Planar squeezing of a spin 15: bounds from sums of squares

How closely can a spin have both S_x = 13 and S_y = 0? The mean of (S_x − 13)² + 0.5 S_y² is that of H + 169. On the 31 states of S = 15, with [S_x, S_y] = iS_z,
H = S_x² + 0.5 S_y² − 26 S_x.
Bound the lowest eigenvalue E.

Bounds are rounded outwards (lower ones down, upper ones up). Gaps and percentages come from the printed numbers, unless stated otherwise.

A coherent state along the unit vector n has ⟨S_x²⟩ = 217.5 n_x² + 7.5, so ⟨H⟩ = 217.5 n_x² + 108.75 n_y² − 390 n_x + 11.25. At n = (√0.8064, 0, 0.44), E ≤ −163.57. At the unrounded minimum the curvatures of ⟨H⟩/S are 5.690 and 14.50, so harmonic fluctuations would lower its −163.578 by (√14.50 − √5.690)²/4, to −164.084 (uncertified). With m the projection on the unrounded best n, the states m = 14 and 13 lie 10.1 and 21.1 above m = 15, and |⟨15|H|13⟩| ≈ 3.17. Mixing m ≥ 13 gives E ≤ −164.061, m ≥ 11 gives E ≤ −164.219, m ≥ 7 gives E ≤ −164.455 and m ≥ −1 gives E ≤ −164.892.

Berezin–Lieb. H is an integral over coherent-state projectors, which resolve the identity, of a function found by S_x → 16 n_x and S_x² → 16·16.5 n_x² − 8. So E is at least that function's minimum on the sphere. The function is 264 n_x² + 132 n_y² − 416 n_x − 12. Completing squares, E ≥ −12 − 208²/264 ≥ −175.88.

Real squares. No multiple of the Casimir S_x² + S_y² + S_z² = 240 is needed. Completing each square, E ≥ 0 − 13² ≥ −169.00. Equality would need the sharp values S_x = 13 and S_y = 0, against ΔS_y ΔS_z ≥ |⟨S_x⟩|/2 = 6.5.

Complex squares are positive too, and bring in the commutators:
A = 1.005 S_x − 12.975, A†A = 1.010025 S_x² − 26.07975 S_x + 168.350625,
B = 0.005 S_z − 0.05 iS_y, B†B = 0.0025 S_y² + 0.000025 S_z² − 0.00025 S_x.
With 0.005 times the Casimir,
H + 1.2 = 1.005 S_x² + 0.505 S_y² + 0.005 S_z² − 26 S_x = A†A/1.005 + B†B/0.005 + r S_y² − 12.975²/1.005,
where r = 0.505 − 0.05²/0.005 ≈ 0.0050 > 0. So E ≥ −1.2 − 12.975²/1.005 ≥ −168.72.

Diagonalization gives E ≤ −164.89715, which is about 1.32 below the best coherent state's −163.578. Gaps are shares of that 1.32. The ground state's unrounded moments give ⟨A†A/1.005⟩ ≈ 3.2, ⟨B†B/0.005⟩ ≈ 0.61 and ⟨r S_y²⟩ ≈ 0.011. The harmonic estimate is too high by 62%. The best sums of squares of polynomials of degree d in the spin give these bounds, beside the (uncertified) moments of their dual solutions. Each row has its own certificate, which isn't printed, so d = 1 can beat the rounded squares above.
d | operators | E ≥ | gap | ⟨S_x²⟩ | ⟨S_y²⟩ | ⟨S_z²⟩ | ⟨S_x⟩ | time
1 | 4 | −168.70583 | 289% | 167.07 | 0.58 | 72.35 | 12.93 | 20 ms
2 | 9 | −164.94171 | 3.4% | 196.85 | 2.21 | 40.93 | 13.96 | 60 ms
3 | 16 | −164.89818 | 0.078% | 197.96 | 2.22 | 39.82 | 14.00 | 0.2 s
4 | 25 | −164.89716 | 0.00076% | 198.01 | 2.22 | 39.77 | 14.00 | 0.4 s
exact | – | −164.89716 | – | 198.01 | 2.22 | 39.77 | 14.00 | –

For other spins, with the linear terms multiplied by S/15, the energy, that scale and each method's gap are below. The row S = 15 uses the figures above, and the others unrounded ones.
S | E ≤ | scale | Berezin–Lieb | real squares | d = 1 | d = 2
7/2 | −8.38 | 0.281 | 1163% | 289% | 230% | 0.013%
15/2 | −40.46 | 0.821 | 708% | 218% | 188% | 0.27%
15 | −164.89 | 1.32 | 832% | 311% | 289% | 3.4%
30 | −666.24 | 1.28 | 1737% | 761% | 735% | 30%
60 | −2683.30 | 1.58 | 2807% | 1306% | 1284% | 41%